Casimir inequalities for the spin-½ Heisenberg three-leg triangular strip

Each cell n ∈ ℤ has spins aₙ, bₙ and cₙ of length ½ (ħ = 1), and

H = Σₙ [2 (aₙ·aₙ₊₁ + bₙ·bₙ₊₁ + cₙ·cₙ₊₁) + aₙ·bₙ + bₙ·cₙ + bₙ·aₙ₊₁ + cₙ·bₙ₊₁].

Bound the ground-state energy per cell, e, in exact rationals by adding angular momenta.

Bounds and percentage ranges are rounded outwards (lower ends down, upper ends up), but a fraction's decimal after ≈ is rounded to the nearest. The gap and percentages come from the printed bounds.

Averaged over n, let x = ⟨aₙ·aₙ₊₁ + cₙ·cₙ₊₁⟩/2, y = ⟨bₙ·bₙ₊₁⟩ and z = ⟨aₙ·bₙ + bₙ·cₙ + bₙ·aₙ₊₁ + cₙ·bₙ₊₁⟩/4, so that e = 4x + 2y + 4z. A block here is two groups of spins, with one coupling inside each and one between them. The pairs in a group of total length A add up to [A(A + 1) − Σs(s + 1)]/2, and groups of lengths A ≥ B have a scalar product in [−B(A + 1), AB]. A block's lowest level, averaged over its images under the lattice's symmetries, is a linear inequality on the means, and a linear program combines these.

Single bonds give x ≥ −3/4, y ≥ −3/4 and z ≥ −3/4, so e ≥ −3 − 3/2 − 3 = −15/2 = −7.5.

Blocks of three spins:
- a₂·(a₁ + a₃) ≥ −½×(1 + 1), so x ≥ −1/2 (the last optimum had −3/4).
- (b₁ + c₁ + b₂)² ≥ 3/4 (spin ½ or more) puts its three pairs' sum at or above (3/4 − 3×3/4)/2, so y + 2z ≥ −3/4 (was −9/4).
Then e = 4x + 2(y + 2z) ≥ −2 − 3/2 = −7/2 = −3.5. An optimal point is x = −1/2, y = −1/2, z = −1/8. Such blocks of four, five or six gain nothing in x, y and z alone.

Bring in the uncoupled p = ⟨aₙ·bₙ₊₁ + bₙ·cₙ₊₁ + bₙ·aₙ₊₂ + cₙ·bₙ₊₂⟩/4 and q = ⟨aₙ·aₙ₊₂ + cₙ·cₙ₊₂⟩/2, which must cancel in the end:
- With a₁ + b₁ + b₂ + a₃ of length 0, 1 or 2, 4 a₂·(a₁ + b₁ + b₂ + a₃) + a₁·b₁ + a₁·b₂ + a₁·a₃ + b₁·b₂ + b₁·a₃ + b₂·a₃ is at least 0 − 3/2 = −3/2, −4 − 1/2 = −9/2 or −6 + 3/2 = −9/2, so 8x + y + 10z + 2p + q ≥ −9/2.
- (a₁ + a₂ + a₃)² ≥ 3/4 (spin ½ or more) puts its three pairs' sum at or above (3/4 − 3×3/4)/2, so 2x + q ≥ −3/4.
- b₂·(b₁ + b₃) ≥ −½×(1 + 1), so y ≥ −1/2.
- With a₁ + b₁ of length 0 or 1, −2 a₃·(a₁ + b₁) + a₁·b₁ is at least 0 − 3/4 = −3/4 or −1 + 1/4 = −3/4, so z − 2p − 2q ≥ −3/4.
Then e = (4/11)x + (4/11)(8x + y + 10z + 2p + q) + (4/11)(2x + q) + (18/11)y + (4/11)(z − 2p − 2q) ≥ −2/11 − 18/11 − 3/11 − 9/11 − 3/11 = −35/11 ≈ −3.1818. An optimal point is x = −1/2, y = −1/2, z = −1/22, p = 9/88, q = 1/4.

All two-group blocks of up to six among seven consecutive spins (ordered a₁, b₁, c₁, a₂, …), with 9 unknowns, stay at −35/11. The uncoupled p and q were picked with hindsight, by trying subsets of the means in this program's certificate.

From above, take products of blocks in which two groups at full length are coupled to their least total spin. The projection theorem gives the moments, and a bond between blocks has their product. Periods of 1, 2 and 3 cells were searched.
- Single spins, repeated every two cells: point a₁, b₁, c₁ up and a₂, b₂, c₂ down. Then x = −1/4, y = −1/4 and z = (4×1/4 − 4×1/4)/8 = 0, so e ≤ −3/2 = −1.5.
- Pairs, repeated every two cells: couple a₁ with a₂ to a singlet, so that ⟨a₁·a₂⟩ = −3/4; likewise b₁ with b₂; likewise c₁ with c₂. Then x = (−2×3/4 + 2×0)/4 = −3/8, y = (−3/4 + 0)/2 = −3/8 and z = 0, so e ≤ −9/4 = −2.25.
- Up to four spins: nothing lower was found.

Numerically, weighted clusters of 13 spins certify e ≥ −2.966 (2 s for the best cluster tried), and a matrix-product state of bond dimension 32 certifies e ≤ −2.692 (1 s). The gap between the rational bounds −35/11 and −9/4 is 0.932, about 35% of |e| ≈ 2.692. By the numerical bounds, the rational lower bound's own error is 23 to 53% of that gap.

The matrix-product state has x = −0.431, y = −0.422, z = −0.031, p = 0.038 and q = 0.170 (uncertified). Its excess over −35/11, which includes its own error, is the sum of each inequality's slack times its multiplier:

inequality | slack | multiplier | product
x ≥ −1/2 | 0.069 | 4/11 | 0.025
8x + y + 10z + 2p + q ≥ −9/2 | 0.566 | 4/11 | 0.206
2x + q ≥ −3/4 | 0.058 | 4/11 | 0.021
y ≥ −1/2 | 0.078 | 18/11 | 0.128
z − 2p − 2q ≥ −3/4 | 0.303 | 4/11 | 0.110

These products, from the rounded means, add up to 0.490.

With coupling J on the z bonds, e = 4x + 2y + 4Jz. Keep to coupled pairs. Other blocks then matter too:
- (a₁ + b₁ + a₂)² ≥ 3/4 (spin ½ or more) puts its three pairs' sum at or above (3/4 − 3×3/4)/2, so x + 2z ≥ −3/4.
- b₂·(c₁ + a₂ + c₂ + a₃) ≥ −½×(2 + 1), so z ≥ −3/8.

J | optimal x, y, z | e ≥
0 to 3 | −1/2, −1/2, −1/8 | −3 − (1/2)J
3 to 8 | 0, 0, −3/8 | −(3/2)J